Temple's inequality by Wick ordering in two dimensions

(a) A particle in two dimensions has H = −∇² + V with V = x⁴/5 + 2y⁴ + 2x²y + 4x² + y² (ħ²/2m = 1). E₀ is its lowest energy. Enclose E₀ from the mean and variance of H in a Gaussian.
(b) As in (a), with V = x⁴/5 + 2y⁴ + 2x²y + 4x² + 4y².

Bounds are rounded outwards (lower ones down, upper ones up), and energy variances are rounded up. Gaps and percentages come from the rounded numbers as printed.

(a) The ground state is unchanged by every reversal of coordinates that keeps V; let E₁ be the next such level. With V₀ = 9x²/4 + 4y²,
  V − V₀ = (1/5)(x² − 5y²/2 + 15/8)² + (3/4)(y² − 3/4)² + (xy + x)² − 9/8
V₀'s first such excited state is the one that grows as y times its Gaussian, at 3/2 + 2 + 4 = 15/2, so E₁ ≥ 15/2 − 9/8 = 51/8 = ρ. If E₁ ≥ ρ, then (H − E₀)(H − ρ) ≥ 0, so a state of mean energy η < ρ and variance σ² gives Temple's bounds η − σ²/(ρ − η) ≤ E₀ ≤ η.

If a Gaussian φ² gives x the variance α, the Wick powers :x²: = x² − α, :x³: = x³ − 3αx and :x⁴: = x⁴ − 6αx² + 3α² are orthogonal, with ⟨(:xⁿ:)²⟩ = n!αⁿ. Mixed powers are their products. In them, the constant term of Hφ/φ is η and the rest gives σ².

Take φ = e^(−x² − y²), with variances (1/4, 1/4). Then
  Hφ/φ = x⁴/5 + 2y⁴ + 2x²y − 3y² + 4
    = (1/5):x⁴: + 2:y⁴: + 2:x²y: + (3/10):x²: + (1/2):y: + 293/80
  σ² = (1/5)²(3/32) + 2²(3/32) + 2²(1/32) + (3/10)²(1/8) + (1/2)²(1/4) ≤ 0.578
with 65% of that from :y⁴:. So η = 293/80 and E₀ ≥ 293/80 − 0.578/(51/8 − 293/80) > 3.449.

So 3.449 ≤ E₀ ≤ 3.663, a gap of 5.9% of the zero-point energy. Numerically (uncertified) E₀ ≈ 3.6177. On the same scale the lower bound misses it by 4.7%, and the upper by 1.3%.

(b) With V₀ = 9x²/4 + 25y²/4,
  V − V₀ = (1/5)(x² − 5y²/2 + 15/8)² + (3/4)(y² − 1/4)² + (xy + x)² − 3/4
V₀'s first such excited state is the one that grows as y times its Gaussian, at 3/2 + 5/2 + 5 = 9, so E₁ ≥ 9 − 3/4 = 33/4 = ρ.

Take φ = e^(−x² − 3y²/2), with variances (1/4, 1/6). Then
  Hφ/φ = x⁴/5 + 2y⁴ + 2x²y − 5y² + 5
    = (1/5):x⁴: + 2:y⁴: + 2:x²y: + (3/10):x²: − 3:y²: + (1/2):y: + 1049/240
  σ² = (1/5)²(3/32) + 2²(1/54) + 2²(1/48) + (3/10)²(1/8) + 3²(1/18) + (1/2)²(1/6) ≤ 0.715
with 70% of that from :y²:. So η = 1049/240 and E₀ ≥ 1049/240 − 0.715/(33/4 − 1049/240) > 4.186.

Take φ = e^(−x² − 5y²/4), with variances (1/4, 1/5). Then
  Hφ/φ = x⁴/5 + 2y⁴ + 2x²y − 9y²/4 + 9/2
    = (1/5):x⁴: + 2:y⁴: + 2:x²y: + (3/10):x²: + (3/20):y²: + (1/2):y: + 1731/400
  σ² = (1/5)²(3/32) + 2²(24/625) + 2²(1/40) + (3/10)²(1/8) + (3/20)²(2/25) + (1/2)²(1/5) ≤ 0.321
with 48% of that from :y⁴:. So η = 1731/400 and E₀ ≥ 1731/400 − 0.321/(33/4 − 1731/400) > 4.245.

So 4.245 ≤ E₀ ≤ 4.328, a gap of 1.9% of the zero-point energy. Numerically (uncertified) E₀ ≈ 4.3033. On the same scale the lower bounds 4.186 and 4.245 miss it by 2.7% and 1.4%, and the upper bounds 4.371 and 4.328 by 1.6% and 0.57%.